The Neumann gap of a polyomino of 19 squares

· · A · · · ·
· · B · · · ·
C D E F G · ·
H I J K L M N
· O P Q R · ·
· · S · · · ·

With ∂ψ/∂n = 0 on the boundary of these 19 unit squares, the continuum −∇² has λ₁ = 0. Bound λ₂. How good are the upper bounds from its area and moments?

Bounds are rounded outwards (lower ones down, upper ones up). Widths and ratios come from the printed bounds.

Let m be the mean of ψ on a square. Over adjacent pairs, Σ(m − m′)² ≤ ∫|∇ψ|², and the variance within the squares is at most ∫|∇ψ|²/π². Adding the variances between and within them gives 1/λ₂ ≤ 1/a + 1/π², where a is the gap of the squares' graph Laplacian.

Dropping CH, DI, FK, GL, OP, PQ and QR leaves a tree. Join every pair of squares by its path. By Cauchy–Schwarz, 19/a is at most the largest total length of the paths through one link.

link | smaller side | sizes | each side's summed distances to it | total length
EJ | ABCDEFG | 7, 12 | 9, 23 | 7×12 + 12×9 + 7×23 = 353
JK | KLMNQR | 6, 13 | 9, 24 | 6×13 + 13×9 + 6×24 = 339
KL | LMNR | 4, 15 | 4, 38 | 4×15 + 15×4 + 4×38 = 272
IJ | HIO | 3, 16 | 2, 34 | 3×16 + 16×2 + 3×34 = 182
LM | MN | 2, 17 | 1, 54 | 2×17 + 17×1 + 2×54 = 159
BE | AB | 2, 17 | 1, 41 | 2×17 + 17×1 + 2×41 = 133
DE | CD | 2, 17 | 1, 41 | 2×17 + 17×1 + 2×41 = 133
EF | FG | 2, 17 | 1, 41 | 2×17 + 17×1 + 2×41 = 133
JP | PS | 2, 17 | 1, 36 | 2×17 + 17×1 + 2×36 = 123
MN | N | 1, 18 | 0, 71 | 18 + 71 = 89
AB | A | 1, 18 | 0, 58 | 18 + 58 = 76
CD | C | 1, 18 | 0, 58 | 18 + 58 = 76
FG | G | 1, 18 | 0, 58 | 18 + 58 = 76
LR | R | 1, 18 | 0, 56 | 18 + 56 = 74
PS | S | 1, 18 | 0, 53 | 18 + 53 = 71
HI | H | 1, 18 | 0, 51 | 18 + 51 = 69
IO | O | 1, 18 | 0, 51 | 18 + 51 = 69
KQ | Q | 1, 18 | 0, 45 | 18 + 45 = 63

So a ≥ 19/353 and λ₂ ≥ 0.0535. The full Laplacian has the diagonal (1, 2, 2, 3, 4, 3, 2, 2, 4, 4, 4, 4, 2, 1, 2, 4, 3, 2, 1). With 0.227 taken off it, the pivots are 0.773, 0.479, 1.77, 2.21, 1.23, 1.96, 1.26, 0.982, 1.05, −1.60, 6.89, 3.38, 1.48, 0.096, 1.59, 3.38, 2.43, 0.088, 0.183. Only J's is negative, so a > 0.227 and λ₂ ≥ 0.221. From above, try a bilinear ψ with these corner values:

  ·   · −11 −11   ·   ·   ·   ·
  ·   ·  −9 −10   ·   ·   ·   ·
−10  −9  −7  −4   5   7   ·   ·
−10  −9  −6  −1   5  11  20  23
−10  −7  −4   0   6  11  20  23
  ·  −5  −3   0   6   8   ·   ·
  ·   ·  −2  −2   ·   ·   ·   ·

Summed from A to S, ∫|∇ψ|² = (16 + 118 + 6 + 40 + 124 + 360 + 136 + 34 + 78 + 136 + 222 + 184 + 486 + 54 + 52 + 76 + 216 + 96 + 24)/6 = 1229/3, ∫ψ² = (3790 + 2080 + 3252 + 2182 + 790 + 234 + 1828 + 2932 + 1560 + 340 + 336 + 2542 + 8892 + 16668 + 838 + 148 + 432 + 2208 + 120)/36 = 12793/9 and ∫ψ = 3/4. Without its mean, ψ gives λ₂ ≤ 0.289. On triangles of diameter h, Crouzeix–Raviart elements with Liu's correction, and conforming linear ones, give these lower and upper bounds:

h | edges | lower | upper | width/upper | time
1 | 127 | 0.242 | 0.287 | 16% | 10 ms
1/2 | 482 | 0.254 | 0.272 | 6.6% | 20 ms
1/4 | 1876 | 0.2595 | 0.2663 | 2.6% | 50 ms
1/8 | 7400 | 0.2615 | 0.2642 | 1.0% | 0.3 s (also bounding λ₃ to λ₆)

From the picture's lower left corner, the centroid is (113/38, 103/38), the variances of x and y are 11017/4332 and 6097/4332, and their covariance is −74/361. So 4x − y, less its mean, gives λ₂ ≤ 0.389, which is 1.5 times the table's 0.2642. The disc of equal area (Szegő–Weinberger) gives 1.8412²π/19 ≤ 0.561, or 2.1 times.